Delsarte–Yudin bounds for 46 quaternionic lines on ℍP³ with the frame potential (1 − r²)⁶

N = 46 lines in quaternionic 4-space act as classical particles. Unit vectors x and y have the distance r = √(1 − |⟨x,y⟩|²). The energy E sums (1 − r²)⁶ over all 1035 pairs, and E₀ is its minimum.

Bounds are rounded outwards (lower ones down, upper ones up). Gaps come from the printed bounds, and shares of the gap are rounded so that they add up.

With t = |⟨x,y⟩|², a pair has f(t) = t⁶. The zonal polynomials of ℍP³ are P₁ = (4t − 1)/3, P₂ = (15t² − 9t + 1)/7, P₃ = (55t³ − 55t² + 15t − 1)/14, P₄ = (1001t⁴ − 1430t³ + 660t² − 110t + 5)/126, … By the addition theorem, each structure factor S_k = 1 + (1/23) Σ_pairs P_k(t) is a sum of squares. For h = Σ c_k P_k,
E = 1058 c₀ − 23 h(1) + Σ_pairs (f − h) + 23 Σ_(k≥1) c_k S_k,
so E₀ ≥ 1058 c₀ − 23 h(1) if h ≤ f and c₁, c₂, … ≥ 0.

Where should h touch f? The uniform moments are ⟨t^j⟩ = 1/4, 1/12, 1/30, … If S₁ to S_m vanished, a particle's 45 partners would have Σ t^j = 46⟨t^j⟩ − 1 = 21/2, 17/6, 8/15, … up to j = m. Rule m, the Gauss or Radau quadrature for these sums, puts w partners at each root t of a polynomial. As f's derivatives are nonnegative, its Hermite interpolant there is an h ≤ f. Each has c_k ≥ 0, and proves E₀ ≥ 23 Σ w f. The last column is the rule's own 1 + Σ w P_(m+1)(t), which no real configuration can make negative. All entries are calculated from the unrounded t and w.
m | polynomial | t (w) | f(t) | lower bound | S_(m+1)
1 | 30t − 7 | 7/30 (45) | 0.0001614 | 0.167 | −0.82
2 | t(63t − 17) | 0 (6.09), 0.270 (38.91) | 0, 0.0003861 | 0.3455 | 0.91
At m = 3, 135t² + 45t − 19 has a root outside (0, 1). Rule 2 has S₄ = 1.4, S₅ = 0.71, S₆ = 1.1, S₇ = 0.97, S₈ = 1.0, and nothing negative up to k = 14, so by duality those degrees add nothing.

For an explicit h of degree 2, round the nodes to 0, 0.27, 0.27 (doubled where h is tangent). Calculated unrounded and shown to 7 decimals, f's divided differences are
order 0: 0, 0.0003874, 0.0003874
order 1: 0.0014349, 0.0086093
order 2: 0.0265721
h = 0.0014349t + 0.0265721t(t − 0.27)
= −0.0057396t + 0.0265721t²
= 0.0007794 + 0.0076528 P₁ + 0.0124003 P₂.
Here f − h = t(t − 0.27)² f⁽³⁾(ξ)/6 ≥ 0, h(1) = 0.0208325 and E₀ ≥ 0.345.

The best of 1000 numerical descents has, numerically, 46 inequivalent sites, with t from 0.001 to 0.330. Its verified energy gives 0.3455 ≤ E₀ ≤ 0.4303. Relative to the upper bound, the gap is 61% at degree 1 and 20% at 2.

Of the remaining gap of 0.0848, Σ (f − h) supplies 89.0% (all shares are uncertified, and from unrounded values). Here the trial's pairs are assigned to the relaxed optimum's nearest shell in t:
r | partners, relaxed | partners, trial | share of gap
0.854 | 38.9 | 36.78 | 49.9%
1.000 | 6.09 | 8.22 | 39.1%
The S_k supply 11.0%. Forbidding P_k at degree 2 adds the last column to the relative gap. A 0 means zero within the solvers' tolerance.
k | c_k | relaxed S_k | trial S_k | share of gap | loss
1 | 0.00764 | 0 | 0.0036 | 0.8% | 80%
2 | 0.0124 | 0 | 0.030 | 10.2% | 41%

No slack term can exceed the gap, so a ground state has every r ≥ 0.57 (by interval bounds on the last f − h; the trial's least is 0.819) and S₁ ≤ 0.0848/(23c₁) ≤ 0.49.